Lowest level of a quantum-well structure with 150 meV barriers

In this cross-section the outer rectangles reach to infinity. The inner columns are 8, 8 and 6 nm wide, and the inner rows, from the top, 6, 5 and 6 nm high.

  1    2    3    4    5
  6   [7]   8   [9]  10
 11  [12] [13] [14]  15
 16  [17]  18  [19] [20]
 21   22   23   24   25

Brackets mark the well material, with V = 0 and effective mass m = 0.067. Elsewhere V = 150 meV and m = 0.084. Bound the lowest level E of −∇·c∇ + V in the plane, where c = (38.1/m) meV·nm², and its binding energy below the continuum of the quantum wells. Where is the coarse lower bound's slack?

Bounds, including those on the binding energy, are rounded outwards (lower ones down, upper ones up). Gaps and binding energies come from the printed bounds.

In meV and nm, c = 568.7 in the well and 453.6 outside. Motion along any one column or row costs at least that line's one-dimensional lowest level ε.

line | well widths | ε ≥
column 1, 6, 11, 16, 21 | no well | 150
column 2, 7, 12, 17, 22 | 17 nm | 12.2
column 3, 8, 13, 18, 23 | 5 nm | 61.3
column 4, 9, 14, 19, 24 | 17 nm | 12.2
column 5, 10, 15, 20, 25 | 6 nm | 50.7
row 1, 2, 3, 4, 5 | no well | 150
row 6, 7, 8, 9, 10 | 8 nm and 6 nm | 36.1
row 11, 12, 13, 14, 15 | 22 nm | 8
row 16, 17, 18, 19, 20 | 8 nm and unbounded | 0
row 21, 22, 23, 24, 25 | no well | 150

The outermost lines put the continuum's edge between 50.7143 and 50.7144. With ε as the potential along the other axis, and the smaller c throughout, the adiabatic bound is E ≥ 35.3 by columns and 20.1 by rows. Hard walls around an 8×17 nm rectangle give E ≤ 568.7×353π²/18496 ≤ 107.2, too high to show binding.

Hersch's method gives each shared border its own number p, and adds p∫ψ² over that border to the energy on one side and −p∫ψ² on the other, which changes nothing in total. Each rectangle then separates into intervals with these Robin coefficients at their ends (c∂ψ/∂n + pψ = 0), and E is at least the lowest rectangle's level. The table gives each interval's two coefficients and its ground state, with rounded constants and coordinates measured within the rectangle, and adds up the exact levels, each rounded down.

rectangle | x ends: ground state | y ends: ground state | level ≥
1 | (open, −154): exp(0.340x) | (−162, open): exp(−0.357y) | 150 − 52.3 − 57.9 = 39.8
2 | (154, 162): cos(0.241x − 0.95) | (−248, open): exp(−0.547y) | 150 + 26.3 − 135.6 = 40.7
3 | (−162, −140): cosh(0.376(8−x) − 1.2) | (−144, open): exp(−0.317y) | 150 − 64.0 − 45.8 = 40.2
4 | (140, 140): cos(0.279x − 0.84) | (−256, open): exp(−0.564y) | 150 + 35.2 − 144.5 = 40.7
5 | (−140, open): exp(−0.309x) | (−174, open): exp(−0.384y) | 150 − 43.3 − 66.8 = 39.9
6 | (open, −234): exp(0.516x) | (−18, 162): sin(0.152(6−y) + 0.40) | 150 − 120.8 + 10.5 = 39.7
7 | (234, 138): sin(0.233x + 0.51) | (−44, 248): sin(0.122(6−y) + 0.27) | 30.8 + 8.4 = 39.2
8 | (−138, −116): cosh(0.330(8−x) − 1.0) | (−166, 144): cosh(0.367(6−y) + 1.3) | 150 − 49.4 − 61.0 = 39.6
9 | (116, 236): sin(0.272(6−x) + 0.58) | (−76, 256): sinh(0.0675(6−y) + 0.15) | 42.1 − 2.6 = 39.5
10 | (−236, open): exp(−0.520x) | (−14, 174): sin(0.164(6−y) + 0.40) | 150 − 122.8 + 12.1 = 39.3
11 | (open, −230): exp(0.507x) | (18, 18): cos(0.124y − 0.31) | 150 − 116.7 + 6.9 = 40.2
12 | (230, 62): sin(0.201x + 0.46) | (44, 44): cos(0.170y − 0.43) | 22.9 + 16.5 = 39.4
13 | (−62, −24): cosh(0.151(8−x) − 0.29) | (160, 166): cos(0.303y − 0.75) | −12.9 + 52.2 = 39.3
14 | (24, 158): cos(0.195x − 0.21) | (24, 76): cos(0.177y − 0.23) | 21.6 + 17.7 = 39.3
15 | (−158, open): exp(−0.348x) | (−150, 14): cosh(0.348(5−y) + 0.089) | 150 − 55.1 − 55.0 = 39.9
16 | (open, −234): exp(0.516x) | (162, −18): sin(0.152y + 0.40) | 150 − 120.8 + 10.5 = 39.7
17 | (234, 142): sin(0.234x + 0.52) | (248, −44): sin(0.122y + 0.27) | 31.1 + 8.4 = 39.5
18 | (−142, −128): cosh(0.342(8−x) − 1.2) | (140, −160): cosh(0.353y + 1.3) | 150 − 53.1 − 56.7 = 40.2
19 | (128, 58): cos(0.211x − 0.82) | (244, −24): sin(0.159y + 0.36) | 25.3 + 14.4 = 39.7
20 | (−58, open): exp(−0.102x) | (222, 150): cos(0.283y − 0.94) | −6.0 + 45.4 = 39.4
21 | (open, −154): exp(0.340x) | (open, −162): exp(0.357y) | 150 − 52.3 − 57.9 = 39.8
22 | (154, 162): cos(0.241x − 0.95) | (open, −248): exp(0.547y) | 150 + 26.3 − 135.6 = 40.7
23 | (−162, −154): cosh(0.384(8−x) − 1.4) | (open, −140): exp(0.309y) | 150 − 66.8 − 43.3 = 39.9
24 | (154, 28): sin(0.215x + 0.56) | (open, −244): exp(0.538y) | 150 + 20.8 − 131.3 = 39.5
25 | (−28, open): exp(−0.0617x) | (open, −222): exp(0.489y) | 150 − 1.8 − 108.7 = 39.5

Hence E ≥ 39.2, set by rectangle 7. Subdividing tightens this. Each row below uses the optimal p on its grid for the lower bound, and Rayleigh–Ritz with piecewise biquadratic functions for the upper one. Those end in exponential tails.

parts per inner side | per open side | numbers p | lower | upper | gap/binding | time
1 | 1 | 40 | 39.51 | 41.17 | 16% | 8 ms
2 | 2 | 180 | 40.01 | 40.59 | 5.7% | 20 ms
4 | 4 | 760 | 40.32 | 40.47 | 1.5% | 70 ms
8 | 8 | 3120 | 40.419 | 40.454 | 0.34% | 0.3 s
16 | 17 | 13284 | 40.4441 | 40.4527 | 0.084% | 2.0 s

It binds by 10.2616 to 10.2703 meV (the table divides by the first), where the adiabatic bound allows 15.5 and the certificate 11.6.

With undivided rectangles, the best p makes all 25 levels equal, and their Lagrange multipliers act as probabilities. On the best trial state the 25 inequalities have a total slack of 40.4527 − 39.51 ≈ 0.94. The shares, uncertified, are:

rectangle | multiplier | trial probability | slack
12 | 25.3% | 29.0% | 7.9%
17 | 13.7% | 15.2% | 6.3%
7 | 13.9% | 15.2% | 6.5%
13 | 15.5% | 14.1% | 8.9%
14 | 8.2% | 6.5% | 5.5%
19 | 5.9% | 4.5% | 9.2%
18 | 2.8% | 3.0% | 18.7%
8 | 2.6% | 2.9% | 17.4%
20 | 4.6% | 2.6% | 5.2%
9 | 3.0% | 2.4% | 2.0%
11 | 0.8% | 1.0% | 0.1%
15 | 0.8% | 0.7% | 9.1%
6, 16 (each) | 0.5% | 0.6% | 0.2%
10 | 0.2% | 0.2% | 0.6%
23 | 0.1% | 0.1% | 0.6%
the other nine together | 1.6% | 1.4% | 1.6%